How much frustration a ferromagnet on a bond-depleted face-centred cubic lattice survives, J = (−0.25, J₂, −1)

Spins 1/2 sit on an infinite face-centred cubic lattice with 1/6 of its bonds removed. Its 3D cell has three sites (A1 to A3), and A2(−1,1,0) is A2 shifted by (−1,1,0) cells. Each cell's 15 bonds form three symmetry classes:
class 1, J₁ = −0.25: A1–A2, A1–A2(−1,1,0), A1–A3(0,0,−1), A1–A3(−1,0,−1), A2–A3, A2–A3(0,−1,0) (making a connected net)
class 2, J₂ > 0: A1–A2(−1,0,0), A1–A3(0,−1,−1), A2–A3(1,−1,0) (making chains)
class 3, J₃ = −1: A1–A1(1,0,0), A1–A1(1,−1,0), A2–A2(0,1,0), A2–A2(1,−1,0), A3–A3(1,0,0), A3–A3(0,1,0) (making sheets)
H = Σ J Sᵢ·Sⱼ counts each bond once, with ħ = 1. Bound J₂*, the largest J₂ at which the fully polarized state is a ground state.

Bounds are rounded outwards (lower ones down, upper ones up), and a tiny safety margin can shift even round values. Gaps and percentages come from the printed bounds.

Let p₁, p₂, p₃ average the singlet projector Π = 1/4 − S·S by class. A cell's energy exceeds the polarized state's by 1.5 p₁ − 3J₂p₂ + 6p₃. Three spins obey aΠ₁₂ + bΠ₂₃ ≥ Π₁₃/(1/a + 1/b) for a, b > 0, like conductances in series. The path A1–A2(−1,1,0)–A2(−1,0,0) spans a class-2 bond. Sharing each ferromagnetic coupling among that path's symmetry copies gives 1/2 to its one class-1 bond and 2 to its one class-3 bond. So J₂* ≥ 1/(2 + 1/2) = 2/5.

To test magnons of long wavelength, tilt the spins by small angles proportional to u = 0, 0, 8 on A1, A2, A3, growing by 1, −1 and 0 per cell along the axes. A bond's Π is then proportional to (Δu)², and by class Σ(Δu)² is 2² + 7² + 2 × 8² + 9² = 262, 1² + 9² + 10² = 182 and 4 × 1² + 2 × 2² = 12. So J₂* ≤ (0.25 × 262 + 12)/182 = 155/364 < 0.426.

A search for compact bound states of two, three or four magnons found none that beats one magnon.

Spread the coefficients of 1.5 p₁ − 3J₂p₂ + 6p₃ over a cluster to make an operator W, perhaps with added terms whose weights cancel over equivalent places. If W ≥ 0, then summing its symmetry copies shows that no state lies below the polarized one, so J₂* ≥ J₂. Here are six of 49 clusters tried with tuned weights, each the best trade-off of bound and simplicity in its size range, except II, picked as a weaker contrast:
I, a class-2 bond with two of its 16 neighbours: A1, A2(−1,0,0), A1(−1,0,0), A2(−1,1,0)
II, a square with one of its 23 neighbours: A1, A2, A2(0,−1,0), A2(−1,0,0), A1(0,−1,0)
III, A1 with six of its ten neighbours and one further site: A1, A1(−1,0,0), A1(1,−1,0), A1(0,−1,0), A2(−1,0,0), A3(0,−1,−1), A3(0,0,−1), A2(−1,1,0)
IV, a square with six of its 22 neighbours and one further site: A1, A2, A3(0,−1,0), A2(−1,0,0), A1(1,0,0), A3(1,−1,0), A2(1,0,0), A2(0,−1,0), A2(−1,1,0), A1(0,−1,0), A3(−1,0,0)
V, a square with eight of its 22 neighbours and one further site: A1, A2, A3(0,−1,0), A2(−1,0,0), A1(1,0,0), A3(1,−1,0), A2(1,0,0), A2(0,−1,0), A2(−1,1,0), A3, A1(1,−1,0), A1(0,−1,0), A3(−1,0,0)
VI, a class-2 bond with ten of its 16 neighbours and two further sites: A1, A2(−1,0,0), A2(0,−1,0), A1(1,−1,0), A2, A1(0,−1,0), A1(−1,0,0), A2(−1,1,0), A3(0,−1,0), A3(0,−1,−1), A3(−1,0,0), A3(−1,0,−1), A3, A3(−1,−1,−1)
The table has the best J₂ at which a search by Newton's method certified each, to 0.001, with the number of free weights in brackets.
cluster | sites | equal weights | tuned weights | added pair terms | added four-site terms | gap relative to 0.426 | seconds
I | 4 | 0.399 | none free | none free | none free | 6.3% | <0.1
II | 5 | 0.126 | 0.249 (3) | 0.260 (4) | none free | 39% | 0.2
III | 8 | 0.340 | 0.399 (4) | 0.399 (5) | none free | 6.3% | 0.7
IV | 11 | 0.174 | 0.399 (7) | 0.401 (14) | 0.401 (31) | 5.9% | 8
V | 13 | 0.304 | 0.400 (11) | 0.405 (24) | not run | 4.9% | 20
VI | 14 | 0.351 | 0.400 (15) | 0.404 (30) | not run | 5.2% | 23

At J₂ = 0.4, number the sites of V from 1 to 13 and share out these weights evenly:
Π, class 1, total 1.5: 0.42 over 1–2, 2–3; 0.557 over 1–9, 3–8; 0.436 over 2–10, 2–11; 0.037 over 4–12, 4–13; 0.001 over 5–7, 6–7; 0.049 over 8–12, 9–13
Π, class 2, total −1.2: −0.476 over 1–4, 3–4; −0.306 over 2–5, 2–6; −0.418 over 8–11, 9–10
Π, class 3, total 6: 1.543 over 1–5, 3–6; 0.001 over 1–11, 3–10; 1.724 over 2–8, 2–9; 2.384 over 4–8, 4–9; 0.348 over 10–13, 11–12
Interval Cholesky factorization proves W ≥ 0.00013 outside the polarized multiplet, where it vanishes, so J₂* ≥ 0.4.

The best lower bound is the table's entry for V with added pair terms, whose certificate isn't printed. So 0.405 ≤ J₂* ≤ 0.426. Cluster V closes 19% of the distance from 0.4 to 0.426. No state tried beats the single magnon's 0.426, but the bounds leave room for one.